The one-dimensional exponential model of H–He–H

Four electrons on a continuous line repel by w(r) = exp(−r/2), in atomic units. Fixed nuclei of charges 1, 2 and 1 at x = −1.5, 0 and 1.5 attract each with v(x) = −exp(−|x + 1.5|/2) − 2 exp(−|x|/2) − exp(−|x − 1.5|/2). E is the lowest singlet. Nuclear repulsion is not included.

Bounds, including those on v and orbital energies, are rounded outwards (lower ones down, upper ones up). Gaps come from the printed numbers.

Cutting the line at ±12 with Neumann conditions can only lower E, and v ≥ −0.012 outside. With one, two, three or four electrons out there, their repulsion dropped and the rest bounded as below, the energy is at least −4.726 − 0.012 = −4.738, −3.977 − 2 × 0.012 = −4.001, −2.306 − 3 × 0.012 = −2.342 or −4 × 0.012 = −0.048. So a lower bound for |x| < 12 holds on the whole line, up to −4.738.

At the nuclei, v(0) = −exp(−0.75) − 2 − exp(−0.75) = −2.945 and v(1.5) = −exp(−1.5) − 2 exp(−0.75) − 1 = −2.168. Inside the cuts, orbitals 1 to 5 have energies of at least −2.306, −1.593, −1.056, −0.591, −0.323. Dropping w gives E ≥ −2 × 2.306 − 2 × 1.593 = −7.798.

A preliminary trial state gives E ≤ −5.06. Bazley's inequality w ≥ P[P(w + c)⁻¹P]⁻¹P − c holds for any projection P and shift c > 0. If P keeps the orbital products with energy under the cutoff −5.06 + 6c, all others stay at or above −5.06, and a finite matrix gives the bound. Projected singly, the pairs in the orbitals (1,1,2,2), even or odd under exchange, would trade means for harmonic means:
pair | number | ⟨w⟩ | 1/⟨1/(w + 0.02)⟩ − 0.02
(1,1) even | 1 | 0.663 | 0.586
(1,2) odd | 3 | 0.515 − 0.109 ≈ 0.406 | 0.342
(1,2) even | 1 | 0.515 + 0.109 ≈ 0.624 | 0.532
(2,2) even | 1 | 0.490 | 0.329
First order is about −7.798 + 0.663 + 3 × 0.406 + 0.624 + 0.490 ≈ −4.803. The cutoff −4.94 keeps 59 singlets and gives −5.100. The best trial state's main configurations in the first eight orbitals have these uncertified weights.
orbitals | energy | in that matrix's lowest state | in the best trial state
(1,1,2,2) | −2 × 2.306 − 2 × 1.593 = −7.798 | 0.7195 | 0.7059
(1,1,2,4) | −2 × 2.306 − 1.593 − 0.591 = −6.796 | 0.1900 | 0.1957
(1,2,2,3) | −2.306 − 2 × 1.593 − 1.056 = −6.548 | 0.0498 | 0.0536
(1,1,3,3) | −2 × 2.306 − 2 × 1.056 = −6.724 | 0.0288 | 0.0297
(1,1,4,4) | −2 × 2.306 − 2 × 0.591 = −5.794 | 0.0042 | 0.0047
(1,2,3,4) | −2.306 − 1.593 − 1.056 − 0.591 = −5.546 | 0.0021 | 0.0029
(1,1,3,5) | −2 × 2.306 − 1.056 − 0.323 = −5.991 | 0.0027 | 0.0025
all others | – | 0.0029 | 0.0050

Rayleigh–Ritz with walls at ±12 gives upper bounds, and gaps are relative to w's effect, 2.73.
c | cutoff | Neumann states | lower | upper | gap | time
0.02 | −4.94 | 59 | −5.100 | −5.060 | 1.5% | 0.17 s
0.15 | −4.16 | 143 | −5.081 | −5.064 | 0.62% | 0.27 s
0.3 | −3.26 | 368 | −5.0737 | −5.0655 | 0.30% | 0.36 s
0.5 | −2.06 | 1014 | −5.0704 | −5.0660 | 0.16% | 1.2 s
So −5.0704 ≤ E ≤ −5.0660. Removing electrons in turn (the least spin is lowest, by Lieb–Mattis) leaves [H–He–H]⁺ in [−4.7257, −4.7231], costing 0.3403 to 0.3473, then [H–He–H]²⁺ in [−3.97658, −3.97654], costing 0.74652 to 0.74916, then [H–He–H]³⁺ in [−2.30572, −2.30571], costing 1.67082 to 1.67087.

Moving the three nuclei gives:
spacings | nuclear repulsion | that plus E
0.5, 0.5 | 4w(0.5) + w(1) = 3.7217 | [−2.044, −2.032]
1, 1 | 4w(1) + w(2) = 2.7940 | [−2.6604, −2.6505]
1.5, 1.5 | 4w(1.5) + w(3) = 2.112596 | [−2.9579, −2.9534]
2, 2 | 4w(2) + w(4) = 1.6069 | [−3.0793, −3.0722]
3, 3 | 4w(3) + w(6) = 0.9423 | [−3.1173, −3.1075]
The total falls at each step outwards.